Anticommutation bounds for the Kitaev–Heisenberg model on a 12-site fragment of the honeycomb lattice

With Pauli matrices X, Y, Z on 12 sites, H is the sum of
−3XᵢXⱼ + YᵢYⱼ + ZᵢZⱼ on i–j = 4–8, 5–9, 6–10, 7–11
XᵢXⱼ − 3YᵢYⱼ + ZᵢZⱼ on i–j = 1–5, 2–6, 3–7, 8–12
XᵢXⱼ + YᵢYⱼ − 3ZᵢZⱼ on i–j = 2–3, 5–6, 7–8, 10–11
Bound its lowest eigenvalue E₀.

Bounds, including those on the stars' eigenvalues, are rounded outwards (lower ones down, upper ones up). Percentages come from the printed bounds.

The 36 terms alone give E₀ ≥ −12×3 − 24×1 = −60. If strings P anticommute in pairs, (Σ cP)² = Σ c². Split H into such groups, and add up their minima:
  −3X₄X₈ − 3Y₈Y₁₂ − 3Z₇Z₈ ≥ −√27
  Y₄Y₈ + Z₈Z₁₂ + X₇X₈ ≥ −√3
  Z₄Z₈ + X₈X₁₂ ≥ −√2
  −3X₅X₉ − 3Y₁Y₅ − 3Z₅Z₆ ≥ −√27
  Y₅Y₉ + Z₁Z₅ + X₅X₆ ≥ −√3
  Z₅Z₉ + X₁X₅ + Y₅Y₆ ≥ −√3
  −3X₆X₁₀ − 3Z₁₀Z₁₁ ≥ −√18
  Y₆Y₁₀ + Z₂Z₆ ≥ −√2
  Z₆Z₁₀ + Y₁₀Y₁₁ ≥ −√2
  −3X₇X₁₁ − 3Y₃Y₇ ≥ −√18
  Y₇Y₁₁ + X₁₀X₁₁ ≥ −√2
  Z₇Z₁₁ + X₃X₇ + Y₇Y₈ ≥ −√3
  X₂X₆ + Y₂Y₃ ≥ −√2
  −3Y₂Y₆ − 3Z₂Z₃ ≥ −√18
  Z₃Z₇ + X₂X₃ ≥ −√2
So E₀ ≥ −2×√27 − 4×√3 − 6×√2 − 3×√18 ≥ −38.534.

Halving some terms between two groups does better:
  −3X₄X₈ − 3Y₈Y₁₂ − 1.5Z₇Z₈ ≥ −4.5
  Y₄Y₈ + Z₈Z₁₂ + 0.5X₇X₈ ≥ −1.5
  Z₄Z₈ + X₈X₁₂ + Y₇Y₈ ≥ −√3
  −3X₅X₉ − 3Y₁Y₅ − 3Z₅Z₆ ≥ −√27
  Y₅Y₉ + Z₁Z₅ + X₅X₆ ≥ −√3
  Z₅Z₉ + X₁X₅ + 0.5Y₅Y₆ ≥ −1.5
  −3X₆X₁₀ − 3Z₁₀Z₁₁ ≥ −√18
  Y₆Y₁₀ + X₁₀X₁₁ ≥ −√2
  Z₆Z₁₀ + X₂X₆ + 0.5Y₅Y₆ ≥ −1.5
  −3X₇X₁₁ − 3Y₃Y₇ − 1.5Z₇Z₈ ≥ −4.5
  Y₇Y₁₁ + Z₃Z₇ + 0.5X₇X₈ ≥ −1.5
  Z₇Z₁₁ + Y₁₀Y₁₁ ≥ −√2
  −3Y₂Y₆ − 3Z₂Z₃ ≥ −√18
  Z₂Z₆ + X₂X₃ ≥ −√2
  X₃X₇ + Y₂Y₃ ≥ −√2
So E₀ ≥ −2×4.5 − 4×1.5 − 2×√3 − √27 − 2×√18 − 4×√2 ≥ −37.803.

Or split H into stars, each with half of each of one site's bonds. Their lowest eigenvalues are at least −1.501 for {1,4,9,12}, −2.373 for {2,3,10,11} and −3.062 for {5,6,7,8}, so E₀ ≥ −27.744.

From above, take a stabilizer state with X₄X₈ = X₅X₉ = X₆X₁₀ = X₇X₁₁ = Z₂Z₃ = +1 and X₁X₅ = X₈X₁₂ = Y₂Y₃ = X₅X₆ = X₇X₈ = X₁₀X₁₁ = −1. Then X₂X₃ = −Y₂Y₃·Z₂Z₃ = +1 (frustrated). The other 24 terms average 0, as each anticommutes with one of these (Y₄Y₈ with X₈X₁₂, Z₄Z₈ with X₈X₁₂, Y₅Y₉ with X₁X₅, Z₅Z₉ with X₁X₅, Y₆Y₁₀ with X₅X₆, Z₆Z₁₀ with X₅X₆, Y₇Y₁₁ with X₇X₈, Z₇Z₁₁ with X₇X₈, …). So E₀ ≤ −5×3 − 6×1 + 1 = −20.

A Lanczos vector on 4096 states certifies E₀ ≤ −24.06206. Relative to that upper bound, the groups are 57% off, the stars 15% and the stabilizer state 17%. A moment bound minimizes ⟨H⟩ requiring only ⟨O†O⟩ ≥ 0, for O in the span of 1 and:
  the 36 single Paulis (108 moments after symmetry): no gain over −60
  the 36 terms, knowing only which anticommute (Lovász): E₀ ≥ −37.541, 56% off
  the terms, with their true products (282 moments, 0.1 s): E₀ ≥ −26.121, 8.6% off
  + all strings on a site or bond (660 moments, 0.4 s): E₀ ≥ −25.132, 4.4% off
  + products of touching terms (2901 moments, 14 s): E₀ ≥ −24.287, 0.93% off

Uncertified means of each type of term:
term | Lovász | last relaxation | a ground state
XX on 4–8, 5–9, 6–10, … | 0.645 | 0.619 | 0.650
YY on 4–8, 5–9, 6–10, … | −0.645 | −0.268 | −0.352
ZZ on 4–8, 5–9, 6–10, … | −0.645 | 0.012 | 0.147
XX on 1–5, 2–6, 3–7, … | −0.645 | −0.268 | −0.352
YY on 1–5, 2–6, 3–7, … | 0.645 | 0.619 | 0.649
ZZ on 1–5, 2–6, 3–7, … | −0.645 | 0.012 | 0.148
XX on 2–3, 5–6, 7–8, … | −0.587 | −0.218 | −0.255
YY on 2–3, 5–6, 7–8, … | −0.587 | −0.218 | −0.255
ZZ on 2–3, 5–6, 7–8, … | 0.587 | 0.471 | 0.400